Bose–Hubbard model on the hyperkagome lattice at filling 3/2

Each site of the infinite hyperkagome lattice (corner-sharing triangles in three dimensions) holds any number of bosons, n = b†b. A site has 4 neighbours.
H = −Σ_⟨ij⟩ K_ij + Σ u_i, with K_ij = b_i†b_j + h.c. and u = 8n(n − 1).
Bound e, the lowest energy per site at mean density ⟨n⟩ = 3/2.

Bounds and percentage ranges are rounded outwards (lower ends down, upper ends up). Gaps and other percentages come from the printed numbers.

Anderson's bound writes H as a sum of overlapping cluster Hamiltonians h, each at least its lowest level. A chemical potential handles the density: replacing u by v = u − 10.2n shifts e by −15.3. Each h conserves N = Σ n, so small N can be diagonalized (levels at or near the minimum are rounded down, to certified floors). For the tail of large N, h is bounded by a sum of one-site floors, since ±K_ij ≤ n_i + n_j.
A bond has h = −K₁₂ + ¼(v₁ + v₂). On |2, 1⟩, |3, 0⟩ (symmetrized) it is [−5.65, −√3; −√3, 4.35]. For N = 0…4 the lowest levels are 0, −3.55, −5.928, −5.9416, −4.257. For whole n the floor is 2n² − 5.55n ≥ 5n − 13.65 on each end, so h ≥ 5N − 27.3, which is at least −2.3 from N = 5 on. So e ≥ 15.3 + 2 × (−5.9416) ≥ 3.416.

For the star of bonds around a site, let h be 0.58u − 8.19n at the centre, plus the mean of 0.42u − 5.78n − 2K over its 4 neighbours. For N = 0…12 the lowest levels are 0, −8.335, −10.479, −12.334, −13.948, −15.29, −16.124, −16.489, −16.5036, −16.178, −15.445, −14.246, −12.66. For whole n the floor is 4.64n² − 14.83n ≥ 2n − 15.1 on the centre and 0.84n² − 2.785n ≥ 2n − 6.795 on each of 4 tips, so h ≥ 2N − 42.28, which is at least −16.28 from N = 13 on. The stars add up to H with u replaced by u − 13.97n, so e ≥ 20.955 − 16.5036 ≥ 4.451.

Trial states bound e from above. The best Gutzwiller product of one-site states that was found has probabilities P(0), P(1), … ≈ 0.019, 0.498, 0.447, 0.035, 0.001, <0.001, … with |⟨b⟩| = 0.99. From its unrounded amplitudes, on-site energy 8.895 and hopping −3.928 give e ≤ 4.967. Products of clusters of 2 sites, holding 1/4 of the bonds, give 4.925. Those of 3 sites, holding 1/2 of the bonds, give 4.867.

In the table, a cluster's bonds first have equal weights within a class, each with its share of its ends. Then each u, n and bond gets its own weight. The chemical potential is optimized for every entry. Sectors up to the listed N are certified one by one, on symmetric states, which hold the lowest level by Perron–Frobenius. A double star is a bond and every bond that touches it. A star's rim is the bonds among its tips. 'With all neighbours' adds every adjacent site, and all bonds among them. Gaps from the reweighted bounds to 4.867 are relative to T = 4.00, the size of the hopping energy in the cluster product.
clusters | sites | N ≤ | states in the largest sector | e ≥ (equal) | e ≥ (reweighted) | gap | seconds
bonds | 2 | 24 | 13 | 3.416 | 3.416 | 36% | 0.08
triangles | 3 | 8 | 10 | 4.197 | 4.197 | 17% | 0.04
stars | 5 | 13 | 194 | 4.450 | 4.459 | 10% | 0.3
stars with their rims | 5 | 13 | 386 | 4.407 | 4.461 | 10% | 0.5
double stars | 7 | 21 | 46627 | 4.524 | 4.548 | 8.0% | 29
bonds with all neighbours | 7 | 21 | 46627 | 4.477 | 4.548 | 8.0% | 38

Once averaged over the lattice's symmetries, a state has the same ⟨n⟩, ⟨u⟩ and ⟨K⟩ throughout each class, and reweighting exploits that. The optimum of the equally weighted double stars has these uncertified averages:
part | averages | its best share of the class's u or K
α: 2 sites of degree 4 | ⟨n⟩ = 1.50, ⟨u⟩ = 8.91 | 0.68
β: 1 site of degree 2 | ⟨n⟩ = 1.50, ⟨u⟩ = 8.74 | 0.11
γ: 4 sites of degree 1 | ⟨n⟩ = 1.50, ⟨u⟩ = 8.59 | 0.21
1 bond α–α | ⟨K⟩ = 2.03 | 0.26
2 bonds α–β | ⟨K⟩ = 2.14 | 0.24
4 bonds α–γ | ⟨K⟩ = 2.16 | 0.50
After reweighting, ⟨u⟩ = 8.79 on sites and ⟨K⟩ = 2.12 on bonds. Leaving the weights of n, of u or of the bonds unoptimized gives 4.533, 4.531 or 4.530. With all weights free, also making equivalent sites agree on every P(n) up to n = 5 adds nothing visible. At the reweighted optimum (4.548) the 7-site cluster has N = 10 and 11 with weights 0.50 and 0.50, and P(n) ≈ 0.018, 0.494, 0.457, 0.030, 0.001, <0.001, … on a site of degree 4, against 0.019, 0.497, 0.450, 0.033, 0.001, <0.001, … in the cluster product. Thus 4.548 ≤ e ≤ 4.867, and the Gutzwiller bound is too high by 2.5% to 11% of T.

With the hopping scaled by s, using reweighted stars with their rims:
s | e ≥ | Gutzwiller e ≤ | its largest |⟨b⟩|
1/4 | 7.302 | 7.435 | 0.80
1/2 | 6.460 | 6.733 | 0.88
3/4 | 5.505 | 5.903 | 0.94
5/4 | 3.348 | 3.945 | 1.03
3/2 | 2.178 | 2.855 | 1.06
2 | −0.288 | 0.518 | 1.10
As e is concave in s, the true hopping energy at s = 1 is at least (−0.288 − 4.867)/1 = −5.155 and at most (4.867 − 7.302)/0.75 < −3.246.